Sturmian bounds for H₆⁵⁺ as a piece of the diamond lattice

Nuclei 1–6, each of charge 1, are fixed at (0,0,1), (1,1,2), (1,3,0), (2,2,1), (3,3,2) and (4,4,1), in units of 2.5/√3. An electron in ℝ³, at distances r₁, …, r₆ from them, has H = −½Δ − 1/r₁ − … − 1/r₆ in atomic units. We enclose its ground energy E.

Bounds are rounded outwards (lower ones down, upper ones up), and the ratios Mv/v up for E's lower bound and down for its upper one. Gaps and percentages of −E come from the printed bounds.

The point group Cs makes the sites within {1,6} and {2,5} equivalent. The table gives the distances Rᵢⱼ, the potential of the other charges Zⱼ, and ⟨H⟩ (rounded up) in each nucleus's own 1s orbital. Distances, overlaps and matrices are shown rounded, but used unrounded.
site | to 1 | to 2 | to 3 | to 4 | to 5 | to 6 | Σ Zⱼ/Rᵢⱼ | 1s energy
1 | 0 | 2.5 | 4.79 | 4.08 | 6.29 | 8.16 | 1.14 | −1.62
2 | 2.5 | 0 | 4.08 | 2.5 | 4.08 | 6.29 | 1.45 | −1.92
3 | 4.79 | 4.08 | 0 | 2.5 | 4.08 | 4.79 | 1.31 | −1.79
4 | 4.08 | 2.5 | 2.5 | 0 | 2.5 | 4.08 | 1.69 | −2.16
Site 4 gives E ≤ −2.16, and merging all 6 units of charge gives E ≥ −18.

In the inner product of −½Δ + k²/2, k/rᵢ = Σₙ Pᵢₙ/n, where Pᵢₙ projects on the n² Sturmians of shell n about site i (hydrogen orbitals, all with exponent k). So H ≥ −k²/2 exactly when K = Σ ZᵢPᵢₙ/n is at most k (Birman–Schwinger). Past shell N, replacing 1/n by 1/(N+1) raises K and gives a lower bound on E, while replacing it by 0 gives an upper bound. As Σₙ Pᵢₙ = 1, either leaves a finite matrix.

For N = 1, K ≤ 3 + ½Σ ZᵢPᵢ₁, and that sum's nonzero eigenvalues are those of Mᵢⱼ = S(Rᵢⱼ)Zⱼ, with the overlap S(R) = (1+kR)e^(−kR). For a positive v, the top one lies between the least and greatest (Mv)ᵢ/vᵢ (Collatz–Wielandt). At k = 3.55, S(2.5) = 0.0014 and the rest are under 0.0005. With v = 1 the greatest ratio is 1.005. So K ≤ 3 + 1.005/2 ≤ 3.55, and E ≥ −6.30125.
For the upper bound, K ≥ Σ ZᵢPᵢ₁. At k = 1.32, S(2.5) = 0.159, S(4.08) = 0.029, S(4.79) = 0.013, S(6.29) = 0.0023 and the rest are under 0.0005. Here are M, with its columns summed over equivalent sites, and a v:
M | 1,6 | 2,5 | 3 | 4 | v | Mv/v
1 | 1.000 | 0.161 | 0.013 | 0.029 | 2 | 1.414
2 | 0.161 | 1.029 | 0.029 | 0.159 | 4 | 1.329
3 | 0.026 | 0.058 | 1 | 0.159 | 3 | 1.359
4 | 0.058 | 0.317 | 0.159 | 1 | 5 | 1.372
So K reaches 1.329 ≥ 1.32, and E ≤ −0.8712.

More shells, with k tuned, give these bounds in interval arithmetic. Only functions invariant under Cs are needed, as the ground state is positive.
N | functions | tail 6/(N+1) | lower | upper | gap/(−E) | time
1 | 4 | 3 | −6.14 | −0.90 | 235% | 30 ms
2 | 18 | 2 | −3.60 | −1.23 | 106% | 20 ms
3 | 48 | 3/2 | −2.70 | −1.58 | 50% | 20 ms
4 | 100 | 6/5 | −2.41 | −1.86 | 25% | 30 ms
6 | 294 | 6/7 | −2.28 | −2.14 | 6.3% | 0.1 s
8 | 648 | 2/3 | −2.250 | −2.213 | 1.7% | 0.4 s
11 | 1584 | 1/2 | −2.242 | −2.228 | 0.63% | 3.2 s
From N = 6 to 11 the gap falls like N^−3.8. The upper bound passes site 4's −2.16 by N = 8. An uncertified Ritz calculation in 294 Gaussians gives −2.237.

A cut only misprices the weight beyond it. Here, uncertified, are the N = 11 trial state's weights ⟨Pᵢₙ⟩ in percent, the Gaussians' ⟨1/rᵢ⟩ = −∂E/∂Zᵢ, and the same derivative of the N = 2 lower bound.
site | n=1 | 2 | 3 | 4 | 5 | 6 | 7 | n>7 | ⟨1/rᵢ⟩ | at N=2
1 | 0.4 | 1.7 | 6.5 | 16.0 | 24.6 | 24.0 | 14.0 | 12.8 | 0.255 | 0.950
2 | 8.3 | 14.3 | 25.1 | 29.3 | 15.4 | 3.2 | 1.3 | 3.1 | 0.461 | 1.21
3 | 4.6 | 11.6 | 26.1 | 32.7 | 16.7 | 3.2 | 1.7 | 3.4 | 0.412 | 1.05
4 | 48.6 | 31.9 | 12.1 | 4.8 | 1.5 | 0.3 | 0.2 | 0.6 | 0.924 | 1.58
So ⟨−½Δ⟩ ≈ −2.237 + 2×0.255 + 2×0.461 + 0.412 + 0.924 ≈ 0.53. Cutting only some sites from 8 shells to 2 drops the lower bound from −2.250 to −2.730 for {1,6} (22% of −E), −2.485 for {2,5} (11%), −2.370 for {3} (5.4%) and −2.273 for {4} (1.0%).

Taking one nucleus away, with the others fixed, releases its repulsion less the rise in E:
removed | N | new E | repulsion lost | net energy released
1 | 8 | [−2.009, −1.985] | [1.135, 1.136] | [0.878, 0.917]
2 | 8 | [−1.887, −1.851] | [1.448, 1.449] | [1.057, 1.108]
3 | 12 | [−1.888, −1.876] | [1.307, 1.308] | [0.941, 0.968]
4 | 10 | [−1.639, −1.612] | [1.689, 1.690] | [1.059, 1.101]
These bounds don't decide whether losing 2 or 4 releases most.